A random-field ferromagnet on the checkerboard lattice, repeating every 18 sites

The infinite checkerboard lattice consists of the integer points (x, y) with x + y odd, with metric R² = x² + y². Only symmetries that also keep the grid of points with x and y both even count. Spins σ = ±1 have H = −Σ J σσ′ − Σ η σ, with bonds on the pairs at R² = 2 and those at 4 with a grid point at their midpoint. The couplings have periods (6,0) and (0,6). A cell's sites are a (1,0), b (3,0), c (5,0), d (0,1), e (2,1), f (4,1), g (1,2), h (3,2), i (5,2), j (0,3), k (2,3), l (4,3), m (1,4), n (3,4), o (5,4), p (0,5), q (2,5), r (4,5). Two letters name a bond, which may cross into the next cell. Unless listed, J = 1 and η = 0.

Sample 1: η = 1 on n, r; η = −3 on a; η = 4 on e; η = −5 on h, i, j, p; η = 5 on c, q; η = −6 on d; η = 6 on b, m.
Sample 2: η = −1 on f; η = 1 on r; η = −2 on a, g; η = 2 on e; η = −3 on h; η = 3 on d, p; η = −4 on l; η = 4 on k, q; η = −5 on j, n; η = −6 on o; η = 6 on m.
Sample 3: η = −2 on f, i, k, o; η = 2 on b, e, m, n, q; η = −3 on h, p; η = −4 on d; η = 4 on c; η = −5 on l; η = 6 on a, r.
Sample 4: η = −1 on n; η = 1 on q; η = −2 on a; η = −3 on c; η = 3 on g, h; η = −4 on m; η = 5 on i, j; η = −6 on d.

Bound each sample's ground-state energy per cell, E₀, over all configurations of the infinite lattice.

Per cell, E = −S + 2W, where S is the sum of the strengths |J| and |η|, and W is that sum over the broken (positive) terms. A path of bonds between opposite fields, written [a…b], must break a bond or an end's field. If such paths are weighted so that those through each term add to at most its strength, their total weight is at most W. Those tried here repeat no letter and have at most 6 terms.

Sample 1 has S = 111. Its shortest candidates have 3 terms ([ab], [ac], [ae], [aq], [cd], [cp], [eh], [jm], [mp]), and the best weights give W ≥ 8. Breaking cd, cp, eh, jm, mp, a in every cell (a single letter is a field) would pay for these, but gives [bfi] no break. Allowing up to 4, 5 terms (77, 436 candidates) gives 16, 18.
The certificate puts weight 1 on [aq], [ab], [ac], [cp], [cd], [eh], [jm], [mp], [bfh], [cfi], [dae], [egi], [hkm], [hln], [ilr], [mop], [dgkq], [jonq]. So E₀ ≥ −111 + 2·18 = −75.
Setting σ = −1 only on a, d, g, h, i, j, p breaks ab, ac, ae, aq, cd, cp, eg, eh, fh, fi, gk, hk, hl, il, jm, jo, mp, op, so W = 18 and E₀ = −75. The shortest paths proved 44% of W.

Sample 2 has S = 105. Its shortest candidates have 3 terms ([ad], [ae], [ap], [aq], [dg], [dj], [eg], [eh], [fr], [gk], [hk], [jm], [jp], [kn], [lr], [mn], [mo], [nq], [nr], [op], [or]), and the best weights give W ≥ 15. Breaking dj, eh, hk, jm, jp, kn, mn, mo, nq, op, a, g, r in every cell would pay for these, but gives [dgj] no break. Allowing up to 4, 5 terms (118, 558 candidates) gives 18, 21.
The certificate puts weight 1 on [aq], [dg], [eh], [hk], [jm], [jp], [kn], [mn], [mo], [nq], [nr], [aeq], [dij], [fcp], [gek], [jgk], [jdp], [mpo], [dcrl], [ebro], [hfbq]. So E₀ ≥ −105 + 2·21 = −63.
Setting σ = +1 only on k, m, q breaks aq, bq, ek, eq, gk, hk, jm, kn, mn, mo, mp, nq, d, e, p, r, so W = 21 and E₀ = −63. The shortest paths proved 71% of W. A ground state can break terms with spare strength only at zero density, and here these are ab, ac, ad, ap, bc, fi, fl, fr, gh, gi, hi, hl, il, jo, km, kq, ln, lo, mq, no, l, m, n, o.

Sample 3 has S = 103. Its shortest candidates have 3 terms ([ad], [ap], [bf], [cd], [cf], [cp], [eh], [ek], [fr], [km], [kn], [kq], [ln], [lr], [mo], [mp], [no], [or]), and the best weights give W ≥ 14. Breaking ad, ap, cd, cp, eh, ln, lr, mp, f, k, o in every cell would pay for these, but gives [bfi] no break. Allowing up to 4, 5 terms (124, 652 candidates) gives 19, 20.
The certificate puts weight 1 on [ad], [ap], [bf], [cf], [cp], [cd], [eh], [km], [lr], [mp], [bek], [egi], [hkq], [lor], [lnr], [lfr], [onq], [aqmo], [dgkn], [ijmn]. So E₀ ≥ −103 + 2·20 = −63.
Setting σ = +1 only on a, b, c, e, q, r breaks ad, ap, bf, cd, cf, cp, eg, eh, ek, fr, kq, lr, mq, nq, nr, or, m, n, so W = 20 and E₀ = −63. The shortest paths proved 70% of W.

Sample 4 has S = 87. Its shortest candidates have 3 terms ([aq], [dg], [di], [dj], [jm], [mq], [nq]), and the best weights give W ≥ 5. Breaking dg, di, dj, jm, q in every cell would pay for these, but gives [apj] no break. Allowing up to 4, 5 terms (49, 256 candidates) gives 11, 15.
The certificate puts weight 1 on [aq], [dg], [di], [dj], [jm], [cfh], [dpj], [iln], [jom], [abfi], [crlh], [cbeh], [daeg], [gknm], [ihkm]. So E₀ ≥ −87 + 2·15 = −57.
Setting σ = +1 only on g, h, i, j breaks dg, di, dj, eg, eh, fh, fi, gk, hk, hl, il, jm, jo, jp, q, so W = 15 and E₀ = −57. The shortest paths proved 33% of W.

All this took 0.3 s, with the cell's paths already listed.